Densest packings on the triangular lattice that avoid given separations

The infinite triangular lattice consists of the integer points (x, y), with metric R² = x² + xy + y². Each site has an occupation n = 0 or 1. Pairs fall into symmetry classes, and no two particles may form a pair of an excluded class.

class | R² | example | pairs per site
1 | 1 | (0,0) to (1,0) | 3
2 | 3 | (0,0) to (1,1) | 3
4 | 7 | (0,0) to (2,1) | 6
5 | 9 | (0,0) to (3,0) | 3
6 | 12 | (0,0) to (2,2) | 3
8 | 16 | (−3,0) to (1,0) | 3

Bound the greatest density θ of this hard-core gas, over all configurations, when the excluded classes are {1, 2, 4, 5}, {1, 2, 4, 5, 6} or {1, 2, 4, 5, 6, 8}.

An inequality that holds in every state of a small cluster can be averaged over all the cluster's symmetry images. That makes it a linear constraint on θ = ⟨n⟩ in any configuration, periodic or not. Below, a, b, c, … are the values on a cluster's sites, in order, and brackets give the classes of their pairs.

Excluding {1, 2, 4, 5}.
On the pair a (0,0), b (1,0) [excluded], ⟨(1−a)(1−b)⟩ = 1 − 2θ ≥ 0. Hence θ ≤ 1/2.
On the equilateral triangle a (0,0), b (1,0), c (0,1) [all pairs excluded], only one particle fits, so 1 − 3θ ≥ 0. Hence θ ≤ 1/3.
On the rhombus a (0,0), b (1,0), c (0,1), d (1,1) [all pairs excluded], only one particle fits, so 1 − 4θ ≥ 0. Hence θ ≤ 1/4.
With particles only at (0,0), with periods (2,0), (0,2) (4-site 2×2 cell), θ = 1/4 is attained.

Excluding {1, 2, 4, 5, 6}.
On a (2,−2), b (0,−1), c (1,−1), d (−2,0), e (−1,0), f (0,0), g (1,0), k (−1,1), l (0,1), m (0,2), add these lines, whose means follow the arrows:
  f − (a + b + c + d + e + g + k + l + m) → −8θ
  bl + ck + eg − (af + df + fm) → 0, in a further class 3, with R² = 4
Over 17 allowed states the least sum is −1, so 1 − 8θ ≥ 0. Hence θ ≤ 1/8.
With particles only where 3x − y ≡ 0 mod 8 (8-site cell), θ = 1/8 is attained.

Excluding {1, 2, 4, 5, 6, 8}.
On a (0,−2), b (2,−2), c (0,−1), d (1,−1), e (−2,0), f (−1,0), g (0,0), k (1,0), l (2,0), m (−1,1), o (0,1), p (−2,2), r (0,2), add:
  6g − 2(a + b + c + d + e + f + k + l + m + o + p + r) → −18θ
  2(ab + ae + bl + co + dm + ep + fk + lr + pr) − 3(ag + bg + eg + gl + gp + gr) → 0, in class 3
Over 35 allowed states the least sum is −2, so 1 − 9θ ≥ 0. Hence θ ≤ 1/9.
With particles only at (0,0), (3,1), (5,1), with periods (3,3), (−3,6) (27-site 3√3×3√3 cell), θ = 1/9 is attained.

excluded classes | sites in the largest cluster that the bound uses | upper bound | packing's density | gap relative to that density
{1, 2, 4, 5} | 4 | 1/4 | 1/4 | 0
{1, 2, 4, 5, 6} | 10 | 1/8 | 1/8 | 0
{1, 2, 4, 5, 6, 8} | 13 | 1/9 | 1/9 | 0